Order of two Bloch levels at Γ in an orthorhombic lattice with space group P2₁2₁2

A particle in the infinite continuum has H = −∇² + V, with

V = 0.1 C₁ − 0.1 C₂ + 0.2 C₃ + 0.2 C₄
C₁ = cos z
C₂ = cos y sin z
C₃ = cos x cos y cos z
C₄ = sin x sin y sin z

The coordinates are the phases bᵢ·r of the cell's reciprocal basis, so ∇² = ∂x² + 1.5∂y² + 0.5∂z², with energies in units of ħ²b₁²/2m. Reciprocal vectors G = (h, j, l) have integer entries, and |G|² = h² + 1.5j² + 0.5l².

At Bloch vector k = (0, 0, 0), sector A is even under (x, y, z) → (−x, −y, z), and odd under (−x + π, y + π, −z). Sector B is even under (−x, −y, z) and (x + π, −y + π, −z). Bound their lowest levels, E_A and E_B, and Δ = E_B − E_A.

Bounds and percentage ranges are rounded outwards (lower limits down, upper ones up). Percentages and bounds on Δ come from the printed numbers.

Term by term V ≥ −(0.1×1 + 0.1×1 + 0.2×1 + 0.2×1) = −0.6, and subdividing the cell proves V ≥ v = −0.317.

Sector A has symmetrized waves of kinetic energy 0.5, 1, 1.5, …, of which twelve are needed.

function | kinetic energy t | mean square
f₁ = sin z | 0.5 | 1/2
f₂ = cos x cos z | 1.5 | 1/4
f₃ = cos y | 1.5 | 1/2
f₄ = cos y cos z | 2 | 1/4
f₅ = sin 2z | 2 | 1/2
f₆ = sin x sin y | 2.5 | 1/4
f₇ = cos y cos 2z | 3.5 | 1/4
f₈ = sin x sin y cos 2z | 4.5 | 1/8
f₉ = cos x cos y sin 2z | 4.5 | 1/8
f₁₀ = cos 2y sin z | 6.5 | 1/4
f₁₁ = cos x cos 2y cos z | 7.5 | 1/8
f₁₂ = sin x sin 2y sin z | 7.5 | 1/8

C₁f₁ = (1/2) f₅
C₂f₁ = (1/2) f₃ − (1/2) f₇
C₃f₁ = (1/2) f₉
C₄f₁ = (1/2) f₆ − (1/2) f₈
Vf₁ = −0.05 f₃ + 0.05 f₅ + 0.1 f₆ + 0.05 f₇ − 0.1 f₈ + 0.1 f₉
C₁f₃ = f₄
C₂f₃ = (1/2) f₁ + (1/2) f₁₀
C₃f₃ = (1/2) f₂ + (1/2) f₁₁
C₄f₃ = (1/2) f₁₂
Vf₃ = −0.05 f₁ + 0.1 f₂ + 0.1 f₄ − 0.05 f₁₀ + 0.1 f₁₁ + 0.1 f₁₂

So f₁ has energy θ = 0.5, and squared couplings (after normalization) w₃ = 0.05² = 0.0025, w₅ = 0.05² = 0.0025, w₆ = 0.1²/2 = 0.005, w₇ = 0.05²/2 = 0.00125, w₈ = 0.1²/4 = 0.0025 and w₉ = 0.1²/4 = 0.0025. Orthogonal to f₁ and f₃, H ≥ t + v ≥ 1 − 0.317 = 0.683. So E = 0.4906 is a lower bound if the Schur complement of H − E on f₁ and f₃ is nonnegative. Each other function lowers that by at most the product of its couplings over t + v − E, which leaves 1/2 × [[a, b], [b, c]], with
a = 0.0094 − 0.0025/1.1924 − 0.005/1.6924 − 0.00125/2.6924 − 0.005/3.6924 ≥ 0.00253
c = 1.0094 − 0.005/0.6924 − 0.005/1.1924 − 0.00125/5.6924 − 0.005/6.6924 ≥ 0.99701
b = −0.05
As a > 0 and ac ≥ b², E_A ≥ 0.4906. From above, f₁ + u f₃ has energy (0.5 − 0.1 u + 1.5 u²)/(1 + u²), and u = 0.05 gives E_A ≤ 0.4976.

Sector B starts at t = 0, 0.5, 1.5, …, of which ten are needed.

function | t | mean square
g₁ = 1 | 0 | 1
g₂ = cos z | 0.5 | 1/2
g₃ = cos y sin z | 2 | 1/4
g₄ = cos 2z | 2 | 1/2
g₅ = cos x cos y | 2.5 | 1/4
g₆ = cos x cos y cos z | 3 | 1/8
g₇ = sin x sin y sin z | 3 | 1/8
g₈ = cos y sin 2z | 3.5 | 1/4
g₉ = cos x cos y cos 2z | 4.5 | 1/8
g₁₀ = sin x sin y sin 2z | 4.5 | 1/8

C₁g₁ = g₂
C₂g₁ = g₃
C₃g₁ = g₆
C₄g₁ = g₇
Vg₁ = 0.1 g₂ − 0.1 g₃ + 0.2 g₆ + 0.2 g₇
C₁g₂ = (1/2) g₁ + (1/2) g₄
C₂g₂ = (1/2) g₈
C₃g₂ = (1/2) g₅ + (1/2) g₉
C₄g₂ = (1/2) g₁₀
Vg₂ = 0.05 g₁ + 0.05 g₄ + 0.1 g₅ − 0.05 g₈ + 0.1 g₉ + 0.1 g₁₀

Here θ = 0, and w₂ = 0.1²/2 = 0.005, w₃ = 0.1²/4 = 0.0025, w₆ = 0.2²/8 = 0.005 and w₇ = 0.2²/8 = 0.005. Keeping g₁ and g₂, with E = −0.015 below 1.5 − 0.317:
a = 0.015 − 0.0025/1.698 − 0.01/2.698 ≥ 0.00982
c = 0.2575 − 0.00125/1.698 − 0.0025/2.198 − 0.000625/3.198 − 0.0025/4.198 ≥ 0.25483
b = 0.05
As a > 0 and ac ≥ b², E_B ≥ −0.015. From above, g₁ + u g₂ has energy (0.1 u + 0.25 u²)/(1 + 0.5 u²), and u = −0.2 gives E_B ≤ −0.0098.

So far −0.5126 ≤ Δ ≤ −0.5004, which already puts B lower. Now let P project on a sector's n functions of least kinetic energy, listed above or not. Ritz's upper bound ignores the rest. Schur's lower bound keeps the couplings to them, but lowers V to −0.317 among them. Aronszajn's lowers W = V + 0.317 ≥ 0 to WP(PWP)⁻¹PW, and also bounds the second level, which Temple's inequality needs.

sector | n | Ritz (upper) | Schur | Aronszajn | Temple | (upper − best lower)/splitting | time
A | 1 | 0.500 | 0.489 | 0.489 | 0.411 | 2.2% | 4 ms
A | 4 | 0.4975 | 0.4906 | 0.4907 | 0.4690 | 1.3% | 4 ms
A | 10 | 0.4934 | 0.4915 | 0.4915 | 0.4805 | 0.38% | 4 ms
A | 22 | 0.4916786 | 0.4916722 | 0.4916723 | 0.4915894 | 0.0012% | 6 ms
B | 1 | 0.000 | −0.029 | −0.027 | −0.080 | 5.3% | 4 ms
B | 3 | −0.0098 | −0.0150 | −0.0149 | −0.0343 | 1.0% | 4 ms
B | 9 | −0.014350 | −0.014396 | −0.014395 | −0.014704 | 0.0089% | 5 ms
B | 22 | −0.0143905 | −0.0143923 | −0.0143923 | −0.0144175 | 0.00036% | 6 ms

Hence −0.5060709 ≤ Δ ≤ −0.5060628, and B is lower. Among all the levels at this k (uncertified), E_A is band 2 and E_B is band 1.

First-order perturbation theory gives Δ = −0.5. Second order gives 0.5 − 0.0025/1 − 0.0025/1.5 − 0.005/2 − 0.00125/3 − 0.005/4 ≈ 0.4916667 for A, which is provably too low, by 0.0011% to 0.0024% of |Δ|. For B it gives 0 − 0.005/0.5 − 0.0025/2 − 0.01/3 ≈ −0.0145833, which is provably too low, by about 0.038% of |Δ|.

Against E_A ≈ 0.491673 (from a more precise calculation), at n = 10 the Ritz value, 0.493330, is 0.001657 too high and the Schur bound, 0.491519, is 0.000154 too low. The omitted part of the state has mean kinetic energy 4.2 and mean potential −0.01 (uncertified), where the bound assumes −0.317. Giving every omitted function the least of their kinetic energies, 3.5, makes the Schur bound 0.491011, which multiplies its error by 4.3. Using the floor −0.6 instead makes the Schur bound 0.491354, which multiplies its error by 2.1.